CN¹²⁺ at a bond length of 2, 4fδ state: a lower bound for an excited state, by cutting at its nodes

An electron moves around two fixed nuclei on the z axis: A, of charge 7, at z = −1, and B, of charge 6, at z = 1. Its distances are a from A and b from B. In atomic units, without the constant Coulomb energy between A and B,
  H = −∇²/2 + V, with V = −7/a − 6/b.
Use the prolate spheroidal coordinates λ = (a + b)/2 and μ = (a − b)/2, and let p = λ² − μ², so that λ ≥ 1, −1 ≤ μ ≤ 1 and V = μ/p − 13λ/p. The eigenfunctions with angular momentum 2 about the axis can be taken to be (x + iy)² times a function of λ times a function of μ. E is the energy of the one with no nodes in λ and one node in μ, named here by its united-atom limit. Numerically, E ≈ −4.72822 (computed). The task is to prove E ≥ −4.73 without a basis set.

With the factor (x + iy)² taken out, 2p(H + 4.73) acts as the sum of
  L = −(λ² − 1)∂²/∂λ² − 6λ∂/∂λ + 9.46λ² − 26λ and
  M = −(1 − μ²)∂²/∂μ² + 6μ∂/∂μ + 2μ − 9.46μ².
Let F be L's eigenvalue with no nodes, and G be M's with one node. If −4.73 is replaced by a higher energy, F + G falls, because p > 0, and it vanishes at E. So the claim is that F + G ≥ 0. Numerically F ≈ −2.70449 and G ≈ 2.71369, so the two lower bounds can afford to lose 0.00920 between them.

To bound an eigenvalue with n nodes, cut the range at any n points. Vanishing there is n conditions, so by the min–max principle the eigenvalue is at least the lowest of the pieces' own lowest eigenvalues, for functions that vanish at the cuts. Nothing is lost if the cuts are at the true nodes. By Barta's inequality, a piece's lowest eigenvalue is at least the infimum of w = Lφ/φ, or Mφ/φ, for any smooth φ that is positive inside it. Take φ to be exp(−S) times a factor that vanishes at the cuts, with separate coefficients in S on each piece. Each round works on one variable, and first tries moving its cuts, if any are free to move. If there are none, or that wins back too little of the loss, it adds a term instead. The terms to try are drawn at random from a short list, with some constants sized from the computed mean of λ. They are judged by the total over the pieces, since moving the cuts can share out a gain. Optimized values are only computed. The losses come from the printed numbers, as does the final percentage, which is rounded up.

λ needs no cut.
On λ ≥ 1, with φ = exp(−αλ),
  w = −α²(λ² − 1) + (6α − 26)λ + 9.46λ².
The best choice is α ≈ 2.52, for which inf w ≈ −3.17.

First cut μ at the node of the united atom's spherical harmonic, μ = 0.
On −1 ≤ μ ≤ 0, with φ = −μ exp(−αμ),
  w = 2α(1 − μ²)/μ + 6 − α²(1 − μ²) + (2 − 6α)μ − 9.46μ².
The best choice is α ≈ 0.000, for which inf w ≈ −5.5.
On 0 ≤ μ ≤ 1, with φ = μ exp(−αμ),
  w = 2α(1 − μ²)/μ + 6 − α²(1 − μ²) + (2 − 6α)μ − 9.46μ².
The best choice is α ≈ 0.000, for which inf w ≈ −1.5.

Round 1. The bounds lose 0.47 on F and 8.2 on G, so work on G. The lowest piece is −1 ≤ μ ≤ 0. A piece's level rises as it shrinks, so adjust the cut numerically, towards equal bounds. Rounded, the new cut is at μ = −0.1, and inf w on the pieces is −3.0 and −3.8.

Round 2. The bounds lose 0.47 on F and 6.5 on G, so work on G. An attempt to move the cut gains little. The piece whose bound is furthest below its own computed level is −0.1 ≤ μ ≤ 1, where the best S is about 0.304μ, for which w is 6.0, 5.5, 3.4, 1.1 and −2.0 at μ = 0, 0.2, 0.5, 0.7 and 0.9. Try another term in S:
  term | inf w on each piece
  μ⁴ | 1.53, 1.55
  ln(2 − μ) | 2.36, 2.57
  1/(2 + μ) | 1.92, 2.70
  μ³ | 1.91, 2.07
  ln(1 + μ²) | 1.79, 2.13
Keep ln(2 − μ), which has the highest total, so that S = αμ + β ln(2 − μ).

Round 3. The bounds lose 0.47 on F and 0.35 on G, so work on F. The best S is about 2.52λ, for which w is −1.85, −2.97, −2.22, 17.06 and 134.37 at λ = 1.1, 1.5, 2.3, 4.3 and 8.4. Try another term in S:
  term | inf w
  1/λ | −2.876
  λ³ | not tried, as it would send w to −∞ for large λ
  1/(3 + λ) | −2.760
  ln(λ) | −2.773
  ln(1 + λ) | −2.771
Keep 1/(3 + λ), so that S = αλ + β/(3 + λ).

Round 4. The bounds lose 0.056 on F and 0.35 on G, so work on G. The lowest piece is −1 ≤ μ ≤ −0.1. A piece's level rises as it shrinks, so adjust the cut numerically, towards equal bounds. Rounded, the new cut is at μ = −0.11, and inf w on the pieces is 2.466 and 2.480.

Round 5. The bounds lose 0.056 on F and 0.25 on G, so work on G. An attempt to move the cut gains little. The piece whose bound is furthest below its own computed level is −0.11 ≤ μ ≤ 1, where the best S is about 1.851μ + 3.2 ln(2 − μ), for which w is 3.86, 3.30, 2.79, 2.59 and 4.08 at μ = −0.1, 0.2, 0.4, 0.7 and 0.9. Try another term in S:
  term | inf w on each piece
  ln(1 + μ²) | 2.498, 2.820
  μ³ | 2.496, 2.758
  μ² | 2.498, 2.849
  ln(2 + μ) | 2.494, 2.826
Keep μ², which has the highest total, so that S = αμ + β ln(2 − μ) + γμ².

Round 6. The bounds lose 0.056 on F and 0.22 on G, so work on G. The lowest piece is −1 ≤ μ ≤ −0.11. A piece's level rises as it shrinks, so adjust the cut numerically, towards equal bounds. Rounded, the new cut is at μ = −0.1285, and inf w on the pieces is 2.7103 and 2.7099.

Round 7. The bounds lose 0.056 on F and 0.0038 on G, so work on F. The best S is about 3.0204λ + 10.6/(3 + λ), for which w is −2.515, −2.745, −2.640, −2.371 and −2.563 at λ = 1.1, 1.5, 2.3, 4.3 and 8.4. Try another term in S:
  term | inf w
  1/(1 + λ) | −2.70559
  1/λ | −2.71388
  λ² | not tried, as it would send w to −∞ for large λ
  λ³ | not tried, as it would send w to −∞ for large λ
  ln(1 + λ) | −2.75734
Keep 1/(1 + λ), so that S = αλ + β/(3 + λ) + γ/(1 + λ).

The bounds are now about −2.70559 and 2.70994, whose sum is safely positive. So it is enough to prove F ≥ −2.708 and G ≥ 2.708. On each piece, try subsets of the terms, and keep the fewest that leave room for rounding. Round their coefficients one at a time, optimizing the rest again. With these rounded coefficients, each piece's inequality is one for a polynomial on an interval, and is proved by Bernstein subdivision:
  λ ≥ 1: φ = exp(−S) with S = 2.977λ + 6.3/(3 + λ) + 1.1/(1 + λ) gives w ≥ −2.708
  −1 ≤ μ ≤ −0.1285: φ = (−0.1285 − μ) exp(−S) with S = 2.034μ + 3.64 ln(2 − μ) − 0.2μ² gives w ≥ 2.708
  −0.1285 ≤ μ ≤ 1: φ = (0.1285 + μ) exp(−S) with S = 0.08μ − 0.35 ln(2 − μ) − 0.62μ² gives w ≥ 2.708
Hence F + G ≥ 0, and E ≥ −4.73, which is within 0.038% of the computed E.